Effective mass along ∇z from the ground state's density, in an orthorhombic lattice with space group Pbca

In the infinite continuum, H = −∇² + (∇²√ρ)/√ρ has ground state √ρ, where

ρ = 1 − 0.9 C₁ + 0.4 C₂ + 0.3 C₃
C₁ = cos x cos y cos z
C₂ = sin 2y sin z
C₃ = sin x sin 2y cos z

The coordinates are the phases of the reciprocal basis vectors, in which ∇² = ∂x² + 0.75∂y² + 1.25∂z². For small k along ∇z the lowest band is φ|k|². Bound φ = m/m*, which is also a mean-field condensate's superfluid fraction at this density.

Bounds are rounded outwards (lower ones down, upper ones up). Percentages come from the printed numbers.

For periodic u, the state √ρ exp(iκ(z + u)) has energy κ²J, where J = ⟨ρ|∇(z + u)|²⟩ is a mean over the cell. The best u is exact to order κ², so φ = min J/1.25. Subdividing the cell proves 0.09 ≤ ρ ≤ 1.91, so φ ≥ 0.09. By Cauchy–Schwarz, any conserved current also gives a lower bound. A uniform one gives φ ≥ 1/⟨1/ρ⟩ ≥ 0.77, and straight streamlines (Leggett) the mean of each line's harmonic mean, φ ≥ 0.81. At fixed z, ρ averages to 1, so no u(z) improves on φ ≤ 1.

Any u has a residual r = ∇·ρ∇(z + u), and correcting it would lower J by exactly ⟨r (−∇·ρ∇)⁻¹ r⟩. Replacing ρ there by its extremes puts the minimum between J − R/0.09 and J − R/1.91, where R = ⟨r (−∇²)⁻¹ r⟩. These 19 waves are needed, with −∇²f = tf:

wave | t | mean square
f₁ = cos x cos y sin z | 3 | 1/8
f₂ = sin 2y cos z | 4.25 | 1/4
f₃ = sin x sin 2y sin z | 5.25 | 1/8
f₄ = sin x | 1 | 1/2
f₅ = cos x sin y | 1.75 | 1/4
f₆ = sin 2z | 5 | 1/2
f₇ = sin x cos 2z | 6 | 1/4
f₈ = cos x sin y cos 2z | 6.75 | 1/8
f₉ = cos x sin 3y | 7.75 | 1/4
f₁₀ = cos 2y sin 2z | 8 | 1/4
f₁₁ = cos 2x sin 2z | 9 | 1/4
f₁₂ = sin 2x sin y sin 2z | 9.75 | 1/8
f₁₃ = cos 2x cos 2y sin 2z | 12 | 1/8
f₁₄ = cos x sin 3y cos 2z | 12.75 | 1/8
f₁₅ = sin x cos 4y | 13 | 1/4
f₁₆ = sin 2x sin 3y sin 2z | 15.75 | 1/8
f₁₇ = cos 4y sin 2z | 17 | 1/4
f₁₈ = sin x cos 4y cos 2z | 18 | 1/8
f₁₉ = cos 2x cos 4y sin 2z | 21 | 1/8

∇z·∇C₁ = −1.25 f₁, ∇z·∇C₂ = 1.25 f₂ and ∇z·∇C₃ = −1.25 f₃. So u = 0 has r = 1.125 f₁ + 0.5 f₂ − 0.375 f₃ and R = 1.125²×(1/8)/3 + 0.5²×(1/4)/4.25 + 0.375²×(1/8)/5.25 ≈ 0.07079, giving 0.370 ≤ φ ≤ 0.971, which gains nothing from below. Next vary u in f₁, f₂ and f₃.

−∇·(C₁∇f₁) = (5/16) f₆ + (1/2) f₁₀ + (9/16) f₁₁ + (3/4) f₁₃
−∇·(C₂∇f₁) = (1/16) f₅ − (11/16) f₈ + (13/16) f₉ − (23/16) f₁₄
−∇·(C₃∇f₁) = (15/32) f₁₂ + (27/32) f₁₆
−∇·(C₁∇f₂) = (3/8) f₅ + f₈ + (9/8) f₉ + (7/4) f₁₄
−∇·(C₂∇f₂) = (5/8) f₆ − (17/8) f₁₇
−∇·(C₃∇f₂) = (5/8) f₇ − (3/2) f₁₅ − (17/8) f₁₈
−∇·(C₁∇f₃) = (3/4) f₁₂ + (9/8) f₁₆
−∇·(C₂∇f₃) = (1/4) f₄ − (7/8) f₇ − (7/4) f₁₅ + (19/8) f₁₈
−∇·(C₃∇f₃) = (5/16) f₆ − (9/16) f₁₁ − (17/16) f₁₇ + (21/16) f₁₉

With coefficients c₁, c₂ and c₃, J = 1.25 − 0.28125 c₁ − 0.25 c₂ + 0.09375 c₃ + 0.375 c₁² + 1.0625 c₂² + 0.65625 c₃². Near its minimum, u = 0.38 f₁ + 0.12 f₂ − 0.07 f₃ has J ≈ 1.1792 and
r = −0.015 f₁ − 0.01 f₂ − 0.0075 f₃ + 0.007 f₄ + 0.031 f₅ + 0.0834375 f₆ − 0.047 f₇ + 0.2125 f₈ − 0.002 f₉ + 0.171 f₁₀ + 0.1805625 f₁₁ − 0.1006875 f₁₂ + 0.2565 f₁₃ + 0.4075 f₁₄ + 0.005 f₁₅ − 0.1670625 f₁₆ + 0.0796875 f₁₇ + 0.143 f₁₈ + 0.0275625 f₁₉.
Then R ≈ 0.00653 (its largest parts being 25% from f₁₄, 14% from f₁₀ and 14% from f₁₁), so 0.885 ≤ φ ≤ 0.941. The best u has the symmetry of ∇z·∇ρ, and all such waves up to a cutoff give:

symmetrized waves in u | J/1.25 ≤ | φ ≥ | φ ≤ | width/(1 − φ) | time
7 with t ≤ 5.25 | 0.943 | 0.892 | 0.941 | 77% | 2 ms
17 with t ≤ 9 | 0.941 | 0.908 | 0.939 | 49% | 1 ms
39 with t ≤ 17 | 0.9375 | 0.9288 | 0.9371 | 13% | 4 ms
86 with t ≤ 29 | 0.9365 | 0.9344 | 0.9365 | 3.3% | 5 ms
191 with t ≤ 49.25 | 0.93623 | 0.93573 | 0.93621 | 0.75% | 15 ms
423 with t ≤ 84 | 0.936152 | 0.936068 | 0.936148 | 0.13% | 20 ms

So 1.068207 ≤ m*/m ≤ 1.068299. The table's percentages take 1 − φ as 0.063852. Second order in ρ − 1 gives 1 − 0.07079/1.25, which is provably too high, by about 11% of 1 − φ. Along ∇x, φ lies in [0.9596, 0.9597], so that direction is lighter. Along ∇y, φ lies in [0.9332, 0.9334], so that direction is heavier.

Changing the modulation gives:

ρ | second order | certified φ
1 − 0.45 C₁ + 0.2 C₂ + 0.15 C₃ | 0.9858 | [0.9855, 0.9856]
1 + 0.4 C₂ + 0.3 C₃ | 0.9856 | [0.9852, 0.9853]
1 − 0.9 C₁ + 0.3 C₃ | 0.9551 | [0.9507, 0.9508]
1 − 0.9 C₁ + 0.4 C₂ | 0.9460 | [0.9395, 0.9396]